³⁷Ar in the d5/2–s1/2–d3/2 shell model with a Gaussian force

³⁷Ar is modelled as ten protons and eleven neutrons outside an inert ¹⁶O core, in the finite basis of the orbits 0d5/2, 1s1/2 and 0d3/2 at ε = 0, 0.9 and 5.1 MeV. They interact only through the force v exp(−r₁₂²/b²), for oscillator orbitals of length b, with v = −30, −30, 6 and 6 MeV in triplet-even, singlet-even, triplet-odd and singlet-odd states. Bound the ground-state energy E, the lowest of 128 levels.

Bounds are rounded outwards (lower ones down, upper ones up). Gaps come from the printed numbers, and each set of other percentages is rounded to sum to 100%, counting any unlisted rest.

Diagonal elements of the interaction V, in MeV:
d5/2–d5/2, J = 0…5: −2.31, −1.21, −0.68, −1.12, −0.30, −2.35
d5/2–s1/2, J = 2, 3: −0.76, −2.32 (T = 0) and −1.28, 0.28 (T = 1)
d5/2–d3/2, J = 1…4: −3.13, −1.85, −0.94, −2.35 (T = 0) and 0.43, −0.17, 0.21, −1.84 (T = 1)
s1/2–s1/2, J = 0, 1: −2.44, −2.44
s1/2–d3/2, J = 1, 2: −2.32, −1.28 (T = 0) and 0.28, −0.76 (T = 1)
d3/2–d3/2, J = 0…3: −1.40, −1.21, −0.35, −1.93
Between J = 0 pairs in d5/2, s1/2, d3/2, V ≈ [−2.31, −0.80, −2.23; −0.80, −2.44, −0.66; −2.23, −0.66, −1.40].

Average over all determinants of protons (d5/2)⁶ (s1/2)² (d3/2)², neutrons (d5/2)⁶ (s1/2)² (d3/2)³. Pair counts times means of the unrounded V, isospin 0 then 1, are 21·(−1.779) + 45·(−0.561) for d5/2–d5/2, 12·(−1.668) + 36·(−0.371) for d5/2–s1/2, 15·(−1.933) + 45·(−0.610) for d5/2–d3/2, 3·(−2.441) + 3·(−2.441) for s1/2–s1/2, 5·(−1.668) + 15·(−0.371) for s1/2–d3/2 and 3.75·(−1.718) + 6.25·(−0.528) for d3/2–d3/2. With Σε = 29.1, this centroid gives E ≤ −161.61.

H is the sum over 210 pairs of V + (ε₁ + ε₂)/20, whose lowest eigenvalues, with their (J, T), are at least −4.453 (0, 1), −4.447 (1, 0), −3.112 (3, 0) and −3.016 (2, 1). So E ≥ 210·(−4.453) ≥ −935.13. By Sasaki's bound one pair state holds at most (21 − 1)/2 = 10 pairs, so filling the multiplets gives E ≥ 30·(−4.453) + 30·(−4.447) + 70·(−3.112) + 80·(−3.016) ≥ −726.12.

Minimizing ⟨H⟩ over two-body density matrices that obey necessary conditions gives a lower bound. Coupled to good angular momentum, the matrix has 63 entries, with ⟨T²⟩ ≥ 3/4. D, Q and G require ⟨O†O⟩ ≥ 0 for O = aa, a†a† and a†a, and T1 and T2 require ⟨O†O + OO†⟩ ≥ 0 for a†a†a† and a†a†a, in blocks labelled by the rank and isospin of O. Where a row's optimum clearly violates a block not yet imposed, one is named.
conditions | blocks, largest size | E ≥ | gap | violated eigenvalue | time
D | 10, 5 | −935.10 | 29199% | G(1, 0): −19 | 30 ms
DQ | 20, 5 | −166.18 | 73% | G(1, 0): −0.30 | 40 ms
DG | 22, 8 | −169.04 | 181% | Q(2, 0): −0.14 | 60 ms
DQG | 32, 8 | −164.99 | 28% | T2(3/2, 1/2): −0.089 | 80 ms
+T1 | 45, 22 | −164.99 | 28% | T2(3/2, 1/2): −0.089 | 0.2 s
+T2 | 60, 66 | −164.80 | 21% | – | 0.9 s
From above, Hartree–Fock (0.1 s) gives −162.64 and diagonalization (128 states, 80 ms) gives −164.25. So −164.80 ≤ E ≤ −164.25 MeV, with the lower bound from the +T2 row, whose own certificate isn't printed. Gaps to that upper bound are shares of 2.64 MeV, the trial state's gain below the centroid.

In the trial state, the DQG certificate's squares make up its gap of 0.74 MeV (G 50%, Q 50%). Of its 12 G blocks, these matter most. Listed, from unrounded values, are the lowest eigenvalue at the DQ optimum, the MeV lost if the block is dropped, its squares' value in the trial state, and the main transitions in its leading square.
block | eigenvalue | loss | value | transitions
(1, 0) | −0.30 | 0.093 | 0.14 | 83% d5/2→d5/2, 15% d3/2→d5/2
(3, 0) | −0.30 | 0.089 | 0.13 | 71% d5/2→d5/2, 26% d3/2→d5/2
(2, 0) | −0.09 | 0.037 | 0.10 | 39% d5/2→s1/2, 27% s1/2→d5/2, 21% d3/2→d5/2

The orbits' occupations (uncertified), and the number of pairs in the fullest J = 0 isotriplet, with I the total spin:
optimum | d5/2 | s1/2 | d3/2 | pairs | ⟨I²⟩
DQ | 11.51 | 3.89 | 5.60 | 4.69 | −13.4
DQG | 11.75 | 3.94 | 5.31 | 3.24 | 3.9
+T1 | 11.75 | 3.94 | 5.31 | 3.24 | 3.9
+T2 | 11.73 | 3.93 | 5.33 | 3.18 | 2.1
Hartree–Fock | 11.94 | 3.96 | 5.09 | 2.97 | 8.2
diagonalization | 11.77 | 3.94 | 5.29 | 3.06 | 3.8

Neighbouring nuclei, with the same H, have these two lower bounds and upper bound:
nucleus | DQG | +T2, proton number fixed exactly | E ≤
³⁵Ar | −144.32 | −142.90 | −141.45
³⁶Ar | −155.64 | −155.19 | −155.00
³⁷Ar | −164.99 | −164.38 | −164.25
For ³⁷Ar itself, fixing the proton number sharpens the result to E ≥ −164.38 MeV. Removing a neutron from ³⁷Ar changes E by 9.06 to 9.38 MeV.